Random isotopes in a harmonic honeycomb lattice: the zero-point energy

Atoms of mass 1 on the infinite honeycomb lattice have one displacement x each. A site has 3 neighbours. A bond costs ½K(x_i − x_j)², with K = 1. Independently, with probability 1/2, each atom has its mass multiplied by 9.
Bound the quantum ground-state energy per atom, e, with ħ = 1.

Bounds and ranges, including those in percent, are rounded outwards (lower ends down, upper ends up). Gaps and other percentages come from the printed bounds.

Let ξ = 1 or 1/9 be the factor on an atom's inverse mass, so that ξ_k = ⟨ξᵏ⟩ = 5/9, 41/81, 365/729, 3281/6561, 29525/59049. With D the force-constant matrix in mass-weighted coordinates, e = ½ tr √D per atom. This is 0.81782 to 0.81786 if every ξ = 1, and 0.27260 to 0.27262 if every ξ = 1/9. It is jointly concave in the ξ's and, as a trace norm, jointly convex in their square roots. By Jensen's inequality, the uniform crystal with ξ = 5/9 gives e ≤ 0.6096, and that with ξ = 4/9 = ⟨√ξ⟩² gives e ≥ 0.5452. The latter is also the energy of two pure domains, up to rounding.

At most μ₀ = 1 mode per atom can have ω > 0. The moments μ_k = tr Dᵏ per atom are sums over closed walks on the atoms. Staying has the weight 3/m, and stepping along a bond −K/m. Using one atom j times brings a factor ξ_j:
μ₁ = 3ξ₁ = 5/3
μ₂ = 9ξ₂ + 3ξ₁² = 148/27
μ₃ = 27ξ₃ + 27ξ₁ξ₂ = 190/9
μ₄ = 81ξ₄ + 108ξ₁ξ₃ + 57ξ₂² + 12ξ₁²ξ₂ = 63442/729
μ₅ = 243ξ₅ + 405ξ₁ξ₄ + 450ξ₂ξ₃ + 90ξ₁²ξ₃ + 90ξ₁ξ₂² = 819650/2187

Now 2e sums ω over the modes, and μ_k sums ω²ᵏ. By Hölder's inequality, e ≤ ½√(μ₀μ₁) ≤ 0.6455 and e ≥ ½√(μ₁³/μ₂) ≥ 0.4595. Polynomials that are nonnegative for ω ≥ 0 and have no odd power beyond ω, summed over the modes, do better:
(ω − 0.5)²(ω − 2)²(ω² + 5ω + 7.25) = ω⁶ − 9.5ω⁴ + 35.8125ω² − 31.25ω + 7.25 ≥ 0, so 62.5e ≤ 7.25μ₀ + 35.8125μ₁ − 9.5μ₂ + μ₃, or e ≤ 0.5756.
ω(ω − 1.5)²(ω − 2)²(244ω³ + 1708ω² + 4309ω + 4116) = 244ω⁸ − 3194ω⁶ + 16155.25ω⁴ − 47655ω² + 37044ω ≥ 0, so 74088e ≥ 47655μ₁ − 16155.25μ₂ + 3194μ₃ − 244μ₄, or e ≥ 0.5002.

Such polynomials with n double roots need the moments up to μ_2n, and the best roots are Gauss nodes. The moments are exact, from an expansion in the fluctuations of ξ with the listed number of terms.
n | μ_2n/μ_(2n−1) | terms | e ≥ | e ≤ | gap/upper bound | seconds from n − 1 to n
2 | 4.12 | 60 | 0.505 | 0.568 | 11% | 0.002
3 | 4.45 | 274 | 0.5287 | 0.5561 | 4.9% | 0.003
4 | 4.64 | 1154 | 0.5395 | 0.5532 | 2.5% | 0.006
5 | 4.78 | 4670 | 0.5438 | 0.5521 | 1.5% | 0.02
6 | 4.87 | 18406 | 0.5455 | 0.5513 | 1.1% | 0.06
8 | 5.00 | 273066 | 0.54786 | 0.55053 | 0.48% | 0.9
10 | 5.09 | 3934320 | 0.54874 | 0.55028 | 0.28% | 19
In all, 0.54874 ≤ e ≤ 0.55028.

The random mixture lies 0.6% to 1.0% above two pure domains, so zero-point motion strictly favours demixing. At other probabilities, with n = 9:
probability | μ₁ | μ₂ | e ≥ | e ≤ | excess over domains
0.1 | 41/15 | 7156/675 | 0.76442 | 0.76541 | 0.1% to 0.3%
0.25 | 7/3 | 232/27 | 0.68411 | 0.68560 | 0.3% to 0.6%
0.75 | 1 | 8/3 | 0.41052 | 0.41276 | 0.3% to 1.0%
0.9 | 0.6 | 1.12 | 0.32733 | 0.32914 | 0.05% to 0.62%